Ising model on the stretched triangular lattice, with J₁, J₂, J₃ and Y

The infinite stretched triangular lattice consists of the integer points (x, y) with x + y even, with metric R² = x² + 5y². Each site has a spin σ = ±1, and H = Σ J σᵢσⱼ + Σ Y σᵢσⱼσₖσₗ, counting each pair once, with couplings labelled by symmetry class. Y acts on every image of the parallelogram (0,0), (2,0), (−1,1), (1,1) (2 per site).

class | R² | example | pairs per site
1 | 4 | (0,0) to (2,0) | 1
2 | 6 | (0,0) to (1,1) | 2
3 | 14 | (0,0) to (3,1) | 2

Bound the ground-state energy per site, E₀, for (J₁, J₂, J₃, Y) = (4, 1, 2, 1), (3, 2, −2, −1), (3, −1, 1, −1) and (−3, 3, 2, 1).

With spatial averages C = ⟨σᵢσⱼ⟩ and U = ⟨σᵢσⱼσₖσₗ⟩, the energy per site is E = J₁C₁ + 2J₂C₂ + 2J₃C₃ + 2YU. An inequality that holds in every state of a small cluster can be averaged over all the cluster's symmetry images. That makes it a linear constraint on these moments in any configuration, periodic or not. Below, a, b, c, … are the values on a cluster's sites, in order, and brackets give the classes of their pairs. Each step adds a constraint that the last optimum violates, and minimizes E again. The steps were picked from a wider search, with the final certificate known.

For (4, 1, 2, 1), E = 4C₁ + 2C₂ + 4C₃ + 2U. Term by term, E ≥ −12 at the moments (C₁, C₂, C₃, U) = (−1, −1, −1, −1).
On the triangle a (−2,0), b (0,0), c (1,1) [ab in class 1; bc in 2; ac in 3], ⟨(a+b+c)²⟩ = 3 + 2C₁ + 2C₂ + 2C₃ ≥ 1, as the sum is odd, so L₁ = 1 + C₁ + C₂ + C₃ ≥ 0. It was −2 at the last optimum; now linear programming gives E ≥ −8 at (−1, 1, −1, −1).
On the triangle a (0,0), b (2,0), c (1,1) [ab in 1; ac, bc in 2], (a+b−c)² ≥ 1 gives L₂ = 1 + C₁ − 2C₂ ≥ 0. It was −2; now E ≥ −20/3 at (−1/3, 1/3, −1, −1).
On the parallelogram a (0,0), b (2,0), c (−1,1), d (1,1) [ab, cd in 1; ac, ad, bd in 2; bc in 3; abcd in U], ⟨(1−a)(1−b)(1−c)(1−d) + (1+a)(1+b)(1+c)(1+d)⟩ = 2 + 4C₁ + 6C₂ + 2C₃ + 2U, so L₃ = 1 + 2C₁ + 3C₂ + C₃ + U ≥ 0. It was −2/3; now E ≥ −40/7 at (−1/7, 3/7, −1, −1).
On the sites of L₁, (a−b+c)² ≥ 1 gives L₄ = 1 − C₁ − C₂ + C₃ ≥ 0. It was −2/7; now E ≥ −16/3 at (−1/3, 1/3, −1, −1/3).
The certificate is E + 16/3 = (4/3)L₂ + 2L₃ + (4/3)L₄ + (2/3)(1 + C₃), in which no term is negative. From above, a search of periodic cells suggests σ = −1 only where x ≡ 0, 1, 2 mod 6 (6-site cell). Per cell 4 of 6, 4 of 12 and 12 of 12 pairs are antiparallel, which matches the optimum, so E₀ = −16/3.
Relative to the ordering energy (a uniformly random configuration’s energy minus this one’s), 16/3, the gap went 125%, 50%, 25%, 7.1%, 0, and dropping one constraint reopens it to 50% (L₂), 25% (L₃) or 7.1% (L₄). For general couplings the multipliers are (J₁ − 2J₂ + 2Y)/3 on L₂, 2Y on L₃, (14Y − 2J₁ − 2J₂)/3 on L₄ and (2J₁ + 2J₂ + 6J₃ − 20Y)/3 on (1 + C₃). Varying J₃ alone, the proof holds for J₃ ≥ 5/3.

For (3, 2, −2, −1), E = 3C₁ + 4C₂ − 4C₃ − 2U. With L₁ to L₄, E ≥ −31/3 at (−1, −1/3, 1, 1).
On the sites of L₂, (a+b+c)² ≥ 1 gives L₅ = 1 + C₁ + 2C₂ ≥ 0. It was −2/3; now E ≥ −9 at (−1, 0, 1, 1).
On the sites of L₁, (a+b−c)² ≥ 1 gives L₆ = 1 + C₁ − C₂ − C₃ ≥ 0. It was −1; now E ≥ −25/3 at (−1/3, −1/3, 1, 1).
On the parallelogram a (0,0), b (2,0), c (−1,1), d (1,1), add these lines, whose means follow the arrows:
  ad → C₂
  −bc → −C₃
  −abcd → −U
Over 2⁴ states the least sum is −1, so L₇ = 1 + C₂ − C₃ − U ≥ 0. It was −4/3; now E ≥ −17/3 at (−1/3, −1/3, 1, −1/3).
The certificate is E + 17/3 = (5/3)L₅ + (4/3)L₆ + 2L₇ + (2/3)(1 − C₃). Take σ = −1 only where x ≡ 0 mod 3 (3-site cell). Per cell 2 of 3, 4 of 6 and 0 of 6 pairs are antiparallel, which matches the optimum, so E₀ = −17/3.
Relative to the ordering energy, 17/3, the gap went 82%, 59%, 47%, 0, and dropping one constraint reopens it to 24% (L₆) or 47% (L₇). Dropping just L₅ costs nothing. As C₂ = −1/3 + (1/3)L₅ − (1/3)L₆ + (1/3)(1 − C₃), any configuration within ε of E₀ has −1/3 − (1/4)ε ≤ C₂ ≤ −1/3 + (1/2)ε.

For (3, −1, 1, −1), E = 3C₁ − 2C₂ + 2C₃ − 2U. With L₁ to L₇, E ≥ −17/3 at (−1/3, 1/3, −1, 1).
On the sites of L₇, add:
  −ad → −C₂
  bc → C₃
  −abcd → −U
Over 2⁴ states the least sum is −1, so L₈ = 1 − C₂ + C₃ − U ≥ 0. It was −4/3; now E ≥ −5 at (−1, 0, 0, 1).
The certificate is E + 5 = (3/2)L₁ + (3/2)L₂ + (1/2)L₈ + (3/2)(1 − U). Take σ = −1 only where x − y ≡ 0 mod 4 (2-site cell). Per cell 2 of 2, 2 of 4 and 2 of 4 pairs are antiparallel, which matches the optimum, so E₀ = −5.
Relative to the ordering energy, 5, the gap went 13%, 0, and dropping one constraint reopens it to 13% (L₈). Dropping just L₁ or L₂ costs nothing. The simpler choice of σ = +1 everywhere has moments (1, 1, 1, 1), so the certificate's nonzero term is L₁ = 4, and it lies (3/2)·4 = 6 above the lower bound.

For (−3, 3, 2, 1), E = −3C₁ + 6C₂ + 4C₃ + 2U. With L₁ to L₈, E ≥ −11 at (1, −1, −1, 1).
The certificate is E + 11 = 2L₃ + 7(1 − C₁) + 2(1 + C₃). Take σ = −1 only where x ≡ 0 mod 2 (2-site cell). Per cell 0 of 2, 4 of 4 and 4 of 4 pairs are antiparallel, which matches the optimum, so E₀ = −11.
Relative to the ordering energy, 11, dropping one constraint reopens the gap to 36% (L₃). For general couplings the multipliers are 2Y on L₃, 4Y − J₁ on (1 − C₁), 2J₂ − 6Y on (1 + C₂) and 2J₃ − 2Y on (1 + C₃). Varying J₃ alone, the proof holds for J₃ ≥ 1.

The searches whose results were kept took 0.5 s.